Shifting the density of three strictly correlated dipoles on 11 sites of a square lattice

A finite lattice model has three dipoles, at most one per site. The sites are A (1,0), B (2,0), C (3,0), D (0,1), E (1,1), F (2,1), G (3,1), H (1,2), J (2,2), K (3,2), L (1,3):

    A B C
  D E F G
    H J K
    L

The dipolar pair energy 200/r³ is rounded to w = 200, 71, 25, 18, 9, 7, 6, 4 at squared distances r² = 1, 2, 4, 5, 8, 9, 10, 13. For 0 ≤ x ≤ 0.4 the mean occupations are ρ = A 0.35, B 0.35, C 0.15 + x, D 0.15, E x, F 0.3, G 0.25, H 0.4 − x, J 0.3, K 0.3, L 0.45 − x. A plan is a mixture of configurations (lists of occupied sites) with these means, and V(x) is the least mean repulsion of any plan.

The pair energies are
    B   C  D   E   F   G   H   J   K   L
A 200  25 71 200  71  18  25  18   9   7
B     200 18  71 200  71  18  25  18   6
C          6  18  71 200   9  18  25   4
D            200  25   7  71  18   6  18
E                200  25 200  71  18  25
F                    200  71 200  71  18
G                         18  71 200   9
H                            200  25 200
J                                200  71
K                                     18

Lower bounds. For a potential u on the sites, let c be the least of repulsion minus summed u over the 165 configurations. Averaging over a plan gives V(x) ≥ c + Σ u_i ρ_i(x), a line of slope u_C + u_E − u_H − u_L. Each u below is optimal at the stated x, and a configuration that attains c is in brackets.
1. At x = 0, u = (35, 67, 32, 0, 60, 140, 78, 68, 114, 46, 41) has c = 61 − 181 = −120 (ACJ) and Σuρ = 195.65 − 17x, so V ≥ 75.65 − 17x.
2. At x = 0.4, u = (72, 132, 86, 9, 81, 185, 132, 21, 81, 72, 0) has c = 61 − 239 = −178 (ACJ) and Σuρ = 228.45 + 146x, so V ≥ 50.45 + 146x.
3. Lines 1 and 2 cross at x ≈ 0.15, where u = (52, 95, 49, 6, 73, 157, 95, 27, 73, 52, 0) has c = 61 − 174 = −113 (ACJ) and Σuρ = 178.85 + 95x, so V ≥ 65.85 + 95x.
4. Lines 1 and 3 cross at x ≈ 0.09, where u = (35, 67, 32, 0, 60, 140, 78, 32, 78, 46, 5) has c = 61 − 145 = −84 (ACJ) and Σuρ = 154.25 + 55x, so V ≥ 70.25 + 55x.
5. Lines 2 and 3 cross at x ≈ 0.30, where u = (72, 118, 72, 9, 87, 177, 118, 27, 73, 58, 0) has c = 61 − 217 = −156 (ACJ) and Σuρ = 211.35 + 132x, so V ≥ 55.35 + 132x.
6. Lines 3 and 4 cross at x = 0.11, where u = (44, 83, 41, 2, 69, 149, 87, 27, 73, 48, 0) has c = 61 − 158 = −97 (ACJ) and Σuρ = 164.45 + 83x, so V ≥ 67.45 + 83x.
7. Lines 3 and 5 cross at x ≈ 0.28, where u = (55, 101, 55, 9, 74, 161, 101, 28, 74, 55, 0) has c = 61 − 184 = −123 (ACJ) and Σuρ = 187.65 + 101x, so V ≥ 64.65 + 101x.
8. Lines 3 and 6 cross at x ≈ 0.13, where u = (48, 91, 45, 2, 73, 153, 91, 27, 73, 48, 0) has c = 61 − 166 = −105 (ACJ) and Σuρ = 171.45 + 91x, so V ≥ 66.45 + 91x.

Upper bounds. At both ends, and wherever the highest line changes, a plan attains it:
x = 0: 0.2 AGH + 0.2 BHK + 0.15 BJL + 0.15 DFL + 0.1 ACJ + 0.1 FKL + 0.05 AGJ + 0.05 CFL costs 0.2·61 + 0.2·61 + 0.15·102 + 0.15·61 + 0.1·61 + 0.1·107 + 0.05·107 + 0.05·93 = 75.65.
Lines 1 and 4, x = 5.4/72 = 0.075: 0.3 BHK + 0.15 AGJ + 0.125 CFL + 0.1 ACJ + 0.1 DFL + 0.075 AFL + 0.075 EGL + 0.05 BDJ + 0.025 AGH costs 0.3·61 + 0.15·107 + 0.125·93 + 0.1·61 + 0.1·61 + 0.075·96 + 0.075·59 + 0.05·61 + 0.025·61 = 74.375.
Lines 4 and 6, x = 2.8/28 = 0.1: 0.25 BHK + 0.15 CFL + 0.1 ACJ + 0.1 AFL + 0.1 AGJ + 0.1 BDJ + 0.1 EGL + 0.05 AGH + 0.05 DFK costs 0.25·61 + 0.15·93 + 0.1·61 + 0.1·96 + 0.1·107 + 0.1·61 + 0.1·59 + 0.05·61 + 0.05·102 = 75.75.
Lines 6 and 8, x = 1/8 = 0.125: 0.2 BHK + 0.175 CFL + 0.15 AGJ + 0.15 BDJ + 0.125 AFL + 0.1 CEK + 0.075 AGH + 0.025 EGL costs 0.2·61 + 0.175·93 + 0.15·107 + 0.15·61 + 0.125·96 + 0.1·61 + 0.075·61 + 0.025·59 = 77.825.
Lines 8 and 3, x = 0.6/4 = 0.15: 0.2 CFL + 0.15 AGJ + 0.15 BDJ + 0.15 BHK + 0.1 AFL + 0.1 AGH + 0.1 CEK + 0.05 BEK costs 0.2·93 + 0.15·107 + 0.15·61 + 0.15·61 + 0.1·96 + 0.1·61 + 0.1·61 + 0.05·107 = 80.1.
Lines 3 and 7, x = 1.2/6 = 0.2: 0.25 CFL + 0.2 BEK + 0.15 AGH + 0.1 ACJ + 0.1 AGJ + 0.1 BDJ + 0.05 BHK + 0.05 DFK costs 0.25·93 + 0.2·107 + 0.15·61 + 0.1·61 + 0.1·107 + 0.1·61 + 0.05·61 + 0.05·102 = 84.85.
Lines 7 and 5, x = 9.3/31 = 0.3: 0.3 BEK + 0.15 ACJ + 0.15 AGJ + 0.15 CDF + 0.15 CFL + 0.05 AGH + 0.05 BGH costs 0.3·107 + 0.15·61 + 0.15·107 + 0.15·102 + 0.15·93 + 0.05·61 + 0.05·107 = 94.95.
Lines 5 and 2, x = 4.9/14 = 0.35: 0.2 ACJ + 0.2 BEK + 0.15 CDF + 0.1 AGJ + 0.1 BEG + 0.1 CFL + 0.05 AFK + 0.05 BGH + 0.05 CEK costs 0.2·61 + 0.2·107 + 0.15·102 + 0.1·107 + 0.1·167 + 0.1·93 + 0.05·151 + 0.05·107 + 0.05·61 = 101.55.
x = 0.4: 0.25 ACJ + 0.2 BEG + 0.15 CDF + 0.1 AFK + 0.1 BEK + 0.1 CEK + 0.05 BGJ + 0.05 CFL costs 0.25·61 + 0.2·167 + 0.15·102 + 0.1·151 + 0.1·107 + 0.1·61 + 0.05·167 + 0.05·93 = 108.85.
Mixing neighbouring plans attains it in between, so V is exact throughout. Its greatest sag below its end-to-end chord is 8.2, and relative to that the largest gap was 92% with 2 lines, 11% with 3, 8.2% with 4, 6.1% with 5 or 6 and 0.81% with 7.

At a kink two potentials are optimal, so their difference stops a combination of counts n from fluctuating:
x | slope | in every optimal plan
0.075 | −17 → 55 | n(HJL) = 1
0.1 | 55 → 83 | n(B) − n(DK) − 2n(HJL) = −2
0.125 | 83 → 91 | 2n(B) + n(ACEFG) = 2
0.15 | 91 → 95 | n(EHJL) = 1
0.2 | 95 → 101 | 5n(BCG) + 3n(F) + 2n(ADK) − n(L) = 7
0.3 | 101 → 132 | 18n(HJ) + 17n(DL) + 14n(K) + 4n(E) + n(F) = 18, and also n(FHJK) = 1
0.35 | 132 → 146 | 10n(EH) + 7n(ADL) + 3n(FJ) = 10, and also n(ADEHL) = 1
For any bias b between −17 and 55, V(x) − bx is least at x = 0.075.